Whole electrons as constraints: MgF as its bond stretches, (7e, 7o)

The bond length is set to r = 1.77, 3.5, 4.4 and 5.7 Å. At each point H is the Coulomb Hamiltonian of 7 electrons in the 7 active orbitals of a ²A₁ CASSCF/def2-SVP solution, with 7 inner orbitals (5 a₁, 1 b₁, 1 b₂) kept full. This finite model is defined by its integrals in double precision, and its lower bounds say nothing about the continuum.

The active orbitals are rotated to diagonalize their Löwdin population on one side of the bond, A (F), assigned to A if that exceeds ½, and made natural within each side. At 5.7 Å, A has orbitals 1, 2, 3, 4 and 5 of these (C2v labels), where outer means beyond the valence shells:
1 (b₁): F 2pπ
2 (b₂): F 2pπ
3 (a₁): F 2pσ
4 (b₁): outer F pπ
5 (b₂): outer F pπ
6 (a₁): Mg 3sσ
7 (a₁): Mg 3pσ

E(r) is H's lowest doublet eigenvalue, in millihartree (mEh) from −299.041 hartree, and the stretching energy is E(5.7 Å) − E(1.77 Å). Do the density-matrix lower bounds share out fractions of an electron, and what does it buy to forbid that?

Energy bounds are rounded outwards (lower ones down, upper ones up). The gaps and percentages that follow come from the printed numbers.

⟨H⟩ is linear in the one- and two-electron density matrices (the moments), so its minimum under conditions that every state obeys is a lower bound, here certified in interval arithmetic. The minimizing moments are called the optimum. With annihilators a, occupations n = a†a and their total N, ⟨B†B⟩ ≥ 0 for any linear combination B of monomials aa (D), a†a† (Q) or a†a (G). For aaa (T1) or a†aa (T2), the three-electron terms cancel in ⟨B†B + BB†⟩ ≥ 0. With S_z = S = 1/2, the sum rules are ⟨X(N↑ − 4)⟩ = ⟨X(N↓ − 3)⟩ = ⟨XS₊⟩ = 0 for X = 1 or a†a.

A count K, meaning a sum of occupations with integer coefficients, has integer eigenvalues, so ⟨(K − j)(K − j − 1)⟩ ≥ 0 for every whole j. This cut is linear in the moments. It says that if ⟨K⟩ has the fractional part f, then K's variance is at least f(1 − f), where G only asks for 0.

Full CI gives a numerically exact trial state Ψ, and a stretching energy of 176.01 mEh. Each lower bound below is followed by its gap to the trial energy, as a share of that. N_A counts the active electrons on A, and is listed by its mean and variance (rounded and uncertified). A ! marks a variance that no state could have.
r | E ≤ | N_A in Ψ | E ≥ by DQG | its N_A | E ≥ by DQG+T1+T2 | its N_A
1.77 Å | 0.265 | 5.992, 0.015 | −1.197 (0.83%) | 5.992, 0.015 | 0.071 (0.11%) | 5.992, 0.015
3.5 Å | 174.188 | 5.057, 0.061 | 170.91 (1.9%) | 5.068, 0.066 | 174.071 (0.066%) | 5.058, 0.062
4.4 Å | 176.061 | 5.001, 0.002 | 174.00 (1.2%) | 5.010, 0.005 ! | 176.020 (0.023%) | 5.001, 0.002
5.7 Å | 176.275 | 5.000, 0.000 | 174.404 (1.1%) | 5.008, 0.002 ! | 176.238 (0.021%) | 5.000, 0.000
So at 5.7 Å, DQG shares the charge between the sides as no state or mixture of states could. (A's number of orbitals is 5 at 5.7 Å but 6 at 1.77 Å, which shifts N_A between rows by itself.)

At 5.7 Å, Ψ has the leading weights |2210020⟩ 0.951, |2210002⟩ 0.039, |1111120⟩ 0.0046, |0212020⟩ 0.0025 (digits are occupations), and the mean occupations 1.99, 1.99, 1.00, 0.01, 0.01, 1.92, 0.08. The DQG optimum has 1.98, 1.98, 1.02, 0.01, 0.01, 1.91, 0.08. A search over coefficients 0 and ±1 now adds, at first one at a time, cuts that are violated by over 0.001 (n with no arrow counts both spins). Each line describes the optimum under the cuts above it, only the first few are shown, and a sum marked ≈ was taken before rounding. From DQG, each line's cut is the best of up to six tried, except an opening one for N_A.

From DQG, where E ≥ 174.404:
K = N_A = n₁ + n₂ + n₃ + n₄ + n₅ has the mean 5.0077 and the variance 0.0023, below 0.0077×0.9923 = 0.0076 (in Ψ, 5.0000 and 0.0001). Imposing ⟨(K − 5)(K − 6)⟩ ≥ 0 gives E ≥ 174.600, with 10% of the gap closed.
K = n₄↑ + n₅↑ + n₆ + n₇ has the mean 2.0088 and the variance 0.0048, below 0.0088×0.9912 = 0.0087 (in Ψ, 2.0104 and 0.0123). Imposing ⟨(K − 2)(K − 3)⟩ ≥ 0 gives E ≥ 174.758, with 19% of the gap closed so far.
K = n₁↑ + n₂↑ + n₆↑ + n₇ − n₁↓ − n₂↓ has the mean 1.0491 and the variance 0.0403, below 0.0491×0.9509 = 0.0467 (in Ψ, 1.0395 and 0.0453). Imposing ⟨(K − 1)(K − 2)⟩ ≥ 0 gains next to nothing.
K = n₄↓ + n₅↓ + n₆ + n₇ has the mean 2.0086 and the variance 0.0058, below 0.0086×0.9914 = 0.0085 (in Ψ, 2.0103 and 0.0122). Imposing ⟨(K − 2)(K − 3)⟩ ≥ 0 gives E ≥ 174.795, with 21% of the gap closed so far.

At 3.5 Å, the orbitals are 1 [F 2pπ, b₁], 2 [F 2pπ, b₂], 3 [F 2pσ, a₁], 4 [outer F pπ, b₁], 5 [outer F pπ, b₂], 6 [Mg 3sσ, a₁] and 7 [Mg 3pσ, a₁], with the first 5 on A. Ψ has the leading weights |2210020⟩ 0.865, |2220010⟩ 0.053, |2210002⟩ 0.033, |2210011⟩ 0.028, and the mean occupations 1.99, 1.99, 1.06, 0.01, 0.01, 1.84, 0.10. The DQG optimum has 1.98, 1.98, 1.09, 0.01, 0.01, 1.82, 0.12.

From DQG, where E ≥ 170.91:
K = n₃↑ + n₆ + n₇ has the mean 2.9061 and the variance 0.0807, below 0.9061×0.0939 = 0.0851 (in Ψ, 2.9206 and 0.0733). Imposing ⟨(K − 2)(K − 3)⟩ ≥ 0 gives E ≥ 171.04, with 4.0% of the gap closed.
K = n₃↑ + n₆↑ + n₇↑ − n₃↓ has the mean 1.8962 and the variance 0.0915, below 0.8962×0.1038 = 0.0930 (in Ψ, 1.9203 and 0.0739). Imposing ⟨(K − 1)(K − 2)⟩ ≥ 0 gives E ≥ 171.07, with 4.9% of the gap closed so far.
K = n₁ + n₂↓ + n₄↑ + n₅↓ has the mean 2.9773 and the variance 0.0205, below 0.9773×0.0227 = 0.0222 (in Ψ, 2.9941 and 0.0061). Imposing ⟨(K − 2)(K − 3)⟩ ≥ 0 gives E ≥ 171.09, with 5.5% of the gap closed so far.

The lower bounds after up to 26 such cuts each (at most 12 a round), with the share of each gap that the cut for N_A alone closes, and that all of them close (– if the search found none violated by over 0.001 at the start, or there was no gap):
r | DQG and cuts | N_A alone | all cuts | DQG+T1+T2 and cuts | N_A alone | all cuts
1.77 Å | −1.197 (0.83%) | – | – | 0.071 (0.11%) | – | –
3.5 Å | 171.09 (1.8%) | – | 5.5% | 174.071 (0.066%) | – | –
4.4 Å | 174.158 (1.1%) | 5.1% (E ≥ 174.105) | 7.7% | 176.020 (0.023%) | – | –
5.7 Å | 174.817 (0.83%) | 10% (E ≥ 174.600) | 22% | 176.238 (0.021%) | – | –

At 5.7 Å, DQG with cuts (26 s, the whole search included) is still looser than DQG+T1+T2 without (8.1 s). In this orbital space the stretching energy is at least 174.404 − 0.265 = 174.139 mEh by DQG, and at least 176.238 − 0.265 = 175.973 by DQG+T1+T2.